Searching for the best lower bound from a fixed number of operators: 6 electrons in 5 orbitals of [CH₂=N···H···NO]⁻ with H1 1.14 Å from N2 and 1.46 Å from N6

The reacting complex [CH₂=N···H···NO]⁻, with H1 1.14 Å from N2 and 1.46 Å from N6, in a straight line. It lies in the xy plane. Bond lengths in Å: N6–O 1.20. We keep 6 electrons in 5 localized RHF/6-31G* orbitals, and freeze the other 26. Filled in the mean field: 1 = sp(N6), 2 = p(N6), 3 = πz(N6–O). Empty: 4 = πz*(N6–O), 5 = σ*(N2–H1–N6).

Let a_p and b_p remove an up and a down electron from orbital p, and E_pq = a_p†a_q + b_p†b_q. Then H = Σ h_pq E_pq + ½ Σ (pq|rs) (E_pq E_rs − δ_qr E_ps) is defined by these rounded integrals, with h_pq = h_qp and (pq|rs) = (qp|rs) = (rs|pq). Any others are set to zero. That can drop small repulsion integrals. With that and the rounding, this H is only a model of the active space. Energies are in millihartree.
h11 = −3175, h22 = −2818, h33 = −2536, h44 = −2578, h55 = −1202, h12 = −16, h15 = −329, h25 = 338, h34 = −385
(11|11) = 725, (11|22) = 620, (11|33) = 411, (11|44) = 562, (11|55) = 423, (22|22) = 651, (22|33) = 434, (22|44) = 544, (22|55) = 401, (33|33) = 590, (33|44) = 550, (33|55) = 281, (44|44) = 622, (44|55) = 337, (55|55) = 642
(12|12) = 112, (13|13) = 28, (14|14) = 82, (15|15) = 47, (23|23) = 12, (24|24) = 25, (25|25) = 58, (34|34) = 165, (35|35) = 3, (45|45) = 9
(11|12) = −4, (11|15) = 102, (11|25) = −74, (11|34) = 146, (22|12) = 19, (22|15) = 67, (22|25) = −89, (22|34) = 117, (33|15) = 42, (33|25) = −57, (33|34) = −77, (44|12) = 9, (44|15) = 76, (44|25) = −80, (44|34) = 38, (55|12) = −76, (55|15) = −21, (55|25) = 58, (55|34) = 59
(12|15) = −10, (12|25) = −13, (12|34) = 5, (13|14) = 47, (13|23) = 2, (13|24) = 4, (13|35) = 5, (13|45) = 11, (14|23) = 4, (14|24) = 8, (14|35) = 10, (14|45) = 20, (15|25) = −40, (15|34) = 30, (23|24) = 16, (23|35) = −3, (23|45) = −4, (24|35) = −3, (24|45) = −5, (25|34) = −24, (35|45) = 5

E₀ is the lowest energy of this finite-basis H for 6 electrons with total spin 0. ⟨H⟩ is linear in the moments γ_pq = ⟨E_pq⟩ and Γ(pq|rs) = ⟨E_pq E_rs⟩ − δ_qr γ_ps, the spin-free one- and two-electron reduced density matrices (RDMs). As H is real, we can take the state to be real, with γ_pq = γ_qp and Γ(pq|rs) = Γ(rs|pq) = Γ(qp|sr). Minimizing ⟨H⟩ over all values of the moments that meet a chosen set of necessary conditions is a semidefinite program, and gives a lower bound (the variational 2-RDM method, or bootstrap).

Our operators are the excitations E_pq, the triplet excitations M_pq = √6 b_p†a_q, the singlet pairs S_pq = b_q a_p + b_p a_q, the triplet pairs T_pq = √6 a_q a_p, the hole pairs S† and T†, and c_p = √2 a_p and c†. The square roots only clear fractions. Averaging a state over all directions of its spin leaves γ and Γ unchanged, so we always do so, for trial states too. Then γ and Γ determine the averages of our operators' products. Normal ordering gives
⟨E_pq†E_rs⟩ = δ_pr γ_qs + Γ(qp|rs)
⟨M_pq†M_rs⟩ = 3δ_pr γ_qs − Γ(qp|rs) − 2Γ(qs|rp)
⟨S_pq†S_rs⟩ = Γ(pr|qs) + Γ(ps|qr)
For holes, add 2δ_pq w_rs + 2δ_rs w_pq − δ_ps w_rq − δ_rq w_ps to each Γ(pq|rs), where w = δ − γ.

The N-representability conditions that we impose are:
- Sum rules, two for the number of electrons and one for the total spin: Σ γ_pp = 6, Σ_r Γ(pq|rr) = 5γ_pq and Σ_r Γ(pr|rq) = −γ_pq.
- Box bounds: 0 ≤ γ_pp ≤ 2, 0 ≤ Γ(pp|qq) ≤ 4, and any other γ is within ±1 and Γ within ±2.
- ⟨A†A⟩ ≥ 0 for each single operator A above.
- The square O†O has ⟨O†O⟩ ≥ 0 for every real combination O of the operators in a chosen basis, so that their moment matrix ⟨A†B⟩ is positive semidefinite. It has a block for each type of operator, and the constant 1 counts as type E. Complete blocks give the P (S, T), Q (S†, T†) and G (E, M) conditions.

This H is small enough to diagonalize, so we do that first. To make a trial state, we take the main kets of the exact lowest state, and optimize and round their amplitudes. This trial state, which we don't normalize, gives an upper bound. In its kets, pq creates the singlet pair a_p†b_q† + a_q†b_p†, and pp creates a_p†b_p†.
ψ = 500|11 22 33⟩ − 95|11 22 44⟩ − 27|22 33 44⟩ + 17|11 22 34⟩ − 16|11 33 44⟩ − 16|11 33 55⟩ − 10|12 33 55⟩ + 9|11 25 34⟩ − 9|22 33 55⟩ + 6|11 25 33⟩ + 6|13 22 45⟩ − 4|11 25 44⟩ + 4|11 44 55⟩ + 4|12 33 44⟩ − 4|15 22 34⟩ + 3|11 24 35⟩ − 3|15 22 33⟩ + 3|15 22 44⟩ + 2|12 44 55⟩ + 2|22 44 55⟩
Its energy is U ≈ −9579.993, and its correlation energy, counted from its first ket, is 44. The orbitals hold 1.99, 1.99, 1.93, 0.08 and 0.01 electrons. By the gap we mean U minus the lower bound, and by a gain or loss a rise or fall of the lower bound. We also solve with complete blocks beforehand, and use that bound and E₀ to judge our progress and decide when to stop.

We start with the operators that come nearest to annihilating ψ, those whose ⟨A†A⟩ in ψ is under 0.5 times its average over all states with this number and spin:
Block E: all but the constant, E11, E22, E33, E41, E42, E43, E51, E52 and E53
Block M: all but M41, M42, M43, M51, M52 and M53
Block S: all but S11, S12, S13, S22, S23 and S33
Block S†: all but S44†, S45† and S55†
Block T: all but T12, T13 and T23
Block T†: all but T45†
Block c: c4, c5
Block c†: c1†, c2†, c3†
The bound is then −10760.

We may add 15 operators, and want the smallest gap. We first choose them greedily. At each step we look for single operators or small groups that would rule out the current minimizer, and shortlist them, mainly by cheap estimates that use ψ. We try each candidate by solving again, and keep the one that raises the bound most per operator. Those that we show or work through are picked afterwards: the winner, and a sample that favours large gains and violations. Choices are made before rounding, and ties or very near ties are broken arbitrarily. Gains, losses and computed bounds follow from the rounded gaps, so a very small gain or loss shows as zero. Moments, matrix entries, weights and other diagnostics are each rounded from unrounded values, so they can disagree in the last digits, or show as zero when small. Numbers are computed in floating point unless they are called proved. Proved bounds are rounded outwards, and the windows between them come from the printed numbers, as do percentages. By the minimizer we mean the optimal moments, taken near their analytic centre if they aren't unique.

The dual solution is a certificate: it writes ⟨H⟩ as the bound plus nonnegative terms, such as weighted squares. A term's slack is its value in ψ, so the slacks add up to the gap and show where the bound, or ψ, falls short. In a tight certificate, an operator's square can therefore have a large weight only if the operator nearly annihilates ψ. A certificate's split into squares isn't unique, so squares that we quote in different places can come from different splits.

Step 1. The gap is 1180. We try 36 candidates, and show 12.
Terms with most slack, taking at most one from each block: 165(2 + Γ(34|34)) has 270; 80(2 − Γ(15|25)) has 157; 82(2 + Γ(14|14)) has 156.
(a) The minimizer has Γ(14|14) = −2 (−0.10 in ψ; coefficient 82 in ⟨H⟩, counting every term with this moment), γ11 = 2, γ44 = 0, Γ(11|44) = 0 and Γ(14|41) = 0. For O = M14 − 0.6 M41,
⟨O†O⟩ = [3γ44 − 2Γ(11|44) − Γ(14|41)] + 0.36[3γ11 − 2Γ(11|44) − Γ(14|41)] + 3.6Γ(14|14) = 0.00 + 2.16 − 7.20 = −5.04, against 1.7 in ψ.
Adding M41 would constrain Γ(14|14), Γ(15|34), Γ(14|35) and Γ(14|24), whose box-bound terms have slack 156 + 117 + 40 + 32 = 345. It gains 329.
(b) The minimizer has Γ(14|24) = −2 (−0.02 in ψ; coefficient 16 in ⟨H⟩) and Γ(14|14) = −2 (−0.10 in ψ; coefficient 82 in ⟨H⟩). For A = S11†, B = S12† and C = S44†,
⟨A†A⟩ = 4 − 4γ11 + 2Γ(11|11) = 0
⟨A†B⟩ = −2γ12 + 2Γ(11|12) = 0, ⟨B†B⟩ = 2 − γ11 − γ22 + Γ(11|22) + Γ(12|21) = 0
⟨A†C⟩ = 2Γ(14|14) = −4, ⟨B†C⟩ = 2Γ(14|24) = −4, ⟨C†C⟩ = 4 − 4γ44 + 2Γ(44|44) = 4
So O = A + B + C has ⟨O†O⟩ = −12, against 3.4 in ψ.
Adding S44† would constrain Γ(34|34), Γ(14|14), Γ(24|24) and Γ(14|24), whose box-bound terms have slack 270 + 156 + 48 + 32 = 506. It gains 541.
(c) The minimizer has Γ(15|15) = −2 (−0.04 in ψ; coefficient 47 in ⟨H⟩) and Γ(15|25) = 2 (0.04 in ψ; coefficient −80 in ⟨H⟩). For A = M15, B = M25 and C = M51,
⟨A†A⟩ = 3γ55 − 2Γ(11|55) − Γ(15|51) = 0
⟨A†B⟩ = −2Γ(12|55) − Γ(15|52) = 0, ⟨B†B⟩ = 3γ55 − 2Γ(22|55) − Γ(25|52) = 0
⟨A†C⟩ = −3Γ(15|15) = 6, ⟨B†C⟩ = −3Γ(15|25) = −6, ⟨C†C⟩ = 3γ11 − 2Γ(11|55) − Γ(15|51) = 6
So O = A − B − C has ⟨O†O⟩ = −18, against 5.5 in ψ.
Adding M51 would constrain Γ(15|25), Γ(15|34), Γ(15|15) and Γ(14|35), whose box-bound terms have slack 157 + 117 + 92 + 40 = 406. It gains 309.
Gains from other candidates: E43 → 487; M43 → 377; S11 → 243; S23 → 26; S33 → 273; S55† → 366; T13 → 4; T23 → 2; T45† → 4.
We keep S44†, which puts a singlet pair into πz*(N6–O). To see why S33† and S44† go together, note that S33†|11 22 44⟩ = S44†|11 22 33⟩. These kets have amplitudes −95 and 500 in ψ, so they cancel in S33† + 0.19 S44†. Its square averages to 0.0004 in ψ, against 0.14 for S33† alone. The new certificate has S44† in the square of S33† + 0.5 S11† + 0.23 S44† − 0.22 S25† + …, with weight 183, and its cross terms with S44† supply all of the coefficient 165 of Γ(34|34) in ⟨H⟩.

In tables, O combines the new operators, and perhaps some already in the basis, so that its square has a negative average at the minimizer.

Step 2. The gap is 639. We try 34 candidates, and show 8.
Slack in each block or other part of the certificate, leaving out any that rounds to zero: box bounds 631, E 2, M 3, S 1, S† 2.
Terms with most slack: 80(2 − Γ(15|25)) has 157; 60(2 + Γ(15|34)) has 117.
The minimizer has Γ(15|15) = −2 (−0.04 in ψ; coefficient 47 in ⟨H⟩) and Γ(15|25) = 2 (0.04 in ψ; coefficient −80 in ⟨H⟩). For A = M15, B = M25 and C = M51,
⟨A†A⟩ = 3γ55 − 2Γ(11|55) − Γ(15|51) = 0.00
⟨A†B⟩ = −2Γ(12|55) − Γ(15|52) = 0.00, ⟨B†B⟩ = 3γ55 − 2Γ(22|55) − Γ(25|52) = 0.00
⟨A†C⟩ = −3Γ(15|15) = 6, ⟨B†C⟩ = −3Γ(15|25) = −6, ⟨C†C⟩ = 3γ11 − 2Γ(11|55) − Γ(15|51) = 5.98
So O = A − B − C has ⟨O†O⟩ = −18, against 5.5 in ψ.
Adding M51 would constrain Γ(15|25), Γ(15|34), Γ(15|15), Γ(14|35) and Γ(15|33), whose box-bound terms have slack 157 + 117 + 92 + 40 + 2 = 408. It gains 299.
Other candidates:
add | O | ⟨O†O⟩ | in ψ | gain
1 | E15 − 0.6 | −0.84 | 0.38 | 2
E41 | E35 + 0.6 E41 | −1.7 | 0.68 | 41
M53 | M24 − M35 + M53 | −18 | 5.6 | 197
S11, S12, S22 | S55 − 0.5 S12 + 0.4 S11 + 0.4 S22 | −8.6 | 1.5 | 363
S13 | S45 + 0.8 S13 | −5.2 | 1.1 | 80
S23 | S45 − 0.8 S23 | −5.2 | 1.2 | 23
S55† | S12† − S22† − S55† | −12 | 3.6 | 365
We keep S55†, which puts a singlet pair into σ*(N2–H1–N6). The new certificate has S55† in the square of S12† − 0.72 S22† − 0.59 S11† − 0.15 S55† + …, with weight 134, and its cross terms with S55† supply all of the coefficient −80 of Γ(15|25) in ⟨H⟩.

Step 3. The gap is 273.7. We try 25 candidates, and show 12.
Terms with most slack: 60(2 + Γ(15|34)) has 117; 48(2 − Γ(25|34)) has 93; 20(2 + Γ(14|35)) has 40.
(a) The minimizer has Γ(14|35) = −2 (−0.01 in ψ; coefficient 20 in ⟨H⟩), Γ(15|34) = −2 (−0.05 in ψ; coefficient 60 in ⟨H⟩), Γ(11|33) = 3.83, Γ(13|31) = −1.92, Γ(44|55) = 0.01 and Γ(45|54) = 0.00. For O = S45 + 0.8 S13,
⟨O†O⟩ = [Γ(44|55) + Γ(45|54)] + 0.64[Γ(11|33) + Γ(13|31)] + 1.6[Γ(14|35) + Γ(15|34)] = 0.01 + 1.22 − 6.40 = −5.17, against 1.1 in ψ.
Adding S13 would constrain Γ(15|34) and Γ(14|35), whose box-bound terms have slack 117 + 40 = 157. It gains 77.5.
(b) The minimizer has γ33 = 1.93, γ44 = 0.12, Γ(11|44) = 0.21, Γ(14|41) = −0.11, Γ(33|55) = 0.00 and Γ(35|53) = 0.00. For O = M14 − 0.6 M53,
⟨O†O⟩ = [3γ44 − 2Γ(11|44) − Γ(14|41)] + 0.36[3γ33 − 2Γ(33|55) − Γ(35|53)] + 1.2[Γ(14|35) + 2Γ(15|34)] = 0.05 + 2.08 − 7.20 = −5.07, against 2.0 in ψ.
Adding M53 would constrain Γ(15|34), Γ(25|34), Γ(14|35) and Γ(24|35), whose box-bound terms have slack 117 + 93 + 40 + 12 = 262. It gains 167.8.
(c) The minimizer has γ55 = 0.00, Γ(15|51) = 0.00 and Γ(34|43) = −0.04. For O = E15 + 0.6 E43,
⟨O†O⟩ = [γ55 + Γ(15|51)] + 0.36[γ33 + Γ(34|43)] + 1.2Γ(15|34) = 0.00 + 0.68 − 2.40 = −1.72, against 0.63 in ψ.
Adding E43 would constrain Γ(15|34) and Γ(25|34), whose box-bound terms have slack 117 + 93 = 210. It gains 209.0.
Gains from other candidates: E42 → 11.9; E51 → 95.4; M41 → 130.7; M43 → 77.2; M51 → 50.9; M52 → 19.5; S13 and S23 → 101.3; S23 → 23.4; S45† → 103.2.
We keep E43, which moves an electron from πz(N6–O) to πz*(N6–O).

Steps 4 to 9, showing only what we keep:
step | gap | add | O | ⟨O†O⟩ | in ψ | gain
4 | 64.7 | S45† | S13† + 0.6 S45† | −1.9 | 0.62 | 54.0
5 | 10.67 | E52 | E25 − 0.1 E43 + 0.1 E52 | −0.021 | 0.021 | 4.29
6 | 6.38 | E51 | E15 + 0.8 E34 + 0.2 E43 + 0.1 E51 − 0.07 E52 | −0.010 | 0.013 | 1.47
7 | 4.91 | E33 | E34 + 0.7 E25 + 0.16 E43 − 0.06 E33 | −0.0089 | 0.0026 | 0.68
8 | 4.23 | S22 | S55 + 0.06 S22 | −0.010 | 0.0076 | 0.65
9 | 3.58 | S11, S12 | S55 − 0.07 S12 + 0.04 S22 + 0.03 S11 | −0.011 | 0.0027 | 0.91

With 10 operators added, the bound is −9582.660 and the gap is 2.667. We stop here, because the gap is already small enough. From now on we allow only 10 operators, instead of 15.

Later choices can make earlier ones redundant, so we next try swaps. We take out each of the added operators in turn, try up to 20 likely others in its place, and list the best of them. For up to seven rounds we make the best swap, unless it gains very little. After the first round, a table may show only the best swap and a random sample of the others.

Swap 1. The gap is 2.667.
Slack by part: E 0.77, M 0.69, S 0.20, S† 0.82, T† 0.19.
Terms with most slack: the square of M13 + 0.29 M31 + 0.2 M24 + 0.1 M35 + … with weight 74 has 0.40; the square of E25 − 0.78 E15 + 0.33 E55 − 0.25 E21 + … with weight 166 has 0.38; the square of S13† − 0.69 S23† + 0.66 S14† − 0.63 S24† + … with weight 64 has 0.31.
take out | gap without it | put in | gap then
E33 | 3.68 | 1 | 2.726
E43 | 23.47 | T45† | 17.10
E51 | 4.17 | E41 | 3.93
E52 | 5.08 | M43 | 4.79
S11 | 3.14 | E41 | 2.851
S12 | 3.31 | E41 | 2.927
S22 | 3.68 | E41 | 3.25
S44† | 58.3 | S33 | 31.2
S45† | 54.6 | M43 | 2.980
S55† | 9.59 | S33 | 3.50
These swaps would gain very little, if anything, so we stop.

A greedy search favours the blocks that it has already opened. So for each block that lacks more than 5 operators at the start, we also try filling it first, and using the others only once it stops gaining. In both stages we undo any last steps that gain little per operator. These are the operators picked, with the gap after each:
Block E first: E43 → 693; E52 → 427; E41 → 206.5; E51 → 110.2; E42 → 54.2; E53 → 48.0; the constant and E33 → 42.5; S44† → 10.34; S55† → 4.46.
Block M first: M43 → 803; M41 → 520; M52 → 255.8; M42 → 131.5; M51 → 37.5; M53 → 29.57; E43 → 15.69; S44† → 8.29; E52 → 5.97; E51 → 4.42.
Block S first: S33 → 907; S11 → 665; S12 → 476; S22 → 312; S13 → 234.7; S23 → 210.7; E43 → 36.8; S44† → 8.25; E52 → 6.28; E51 → 4.72.
We also try a beam search, with a tighter shortlist. It extends each basis by only its most promising candidates, and keeps the best four such bases of each size, counting those with equal gaps as one. It ends with the same operators as the greedy search.

We can also work downwards, by completing blocks and then repeatedly dropping the new operators that the certificate needs least, until few enough are left:
blocks completed | new operators | gap with them all | left after pruning | gap
all | 34 | 1.457 | E33, E41, E43, E51, E52, M43, S12, S22, S44†, S55† | 2.835

The greedy choice is still the best that we kept, with a gap of 2.667.

Completing every block, which gives all of P, Q and G, would leave a gap of 1.457. Adding the T1 and T2 conditions as well, ⟨O†O + OO†⟩ ≥ 0 for every cubic O, would leave 0.196.

The sum-of-squares certificate for the conditions that we chose, rounded to rational numbers and verified in exact arithmetic, proves E₀ ≥ −9582.661. These are some of its main squares:
weight | operator | slack
167 | E25 − 0.79 E15 + 0.32 E55 − 0.23 E21 + … | 0.38
154 | S11† + 0.3 S33† + 0.26 S22† + 0.14 S34† + … | 0.11
149 | E34 + 0.19 E43 − 0.17 E21 + 0.13 E55 + … | 0.18
138 | S55 + 0.23 S25 − 0.22 S15 − 0.04 S12 + … | 0.20
114 | S33† − 0.43 S34† + 0.17 S44† + 0.13 S15† + … | 0.03
75 | M13 + 0.29 M31 + 0.2 M24 + 0.09 M35 + … | 0.39
Since E25 puts an electron into the nearly full p(N6), it nearly annihilates ψ, and its square averages to only 0.0054 there.
Since S11† puts an electron into the nearly full sp(N6), it nearly annihilates ψ, and its square averages to only 0.012 there.
Note that E34|11 22 44⟩ = E43|11 22 33⟩. These kets have amplitudes −95 and 500 in ψ, so they cancel in E34 + 0.19 E43. Its square averages to 0.0081 in ψ, against 0.077 for E34 alone.

With the trial state, we have proved −9582.661 ≤ E₀ ≤ −9579.993, a window of 2.668, or 6.1% of ψ's correlation energy. Our earlier diagonalization gave E₀ ≈ −9580.183, so the lower bound is off by 2.478 and the upper by 0.190.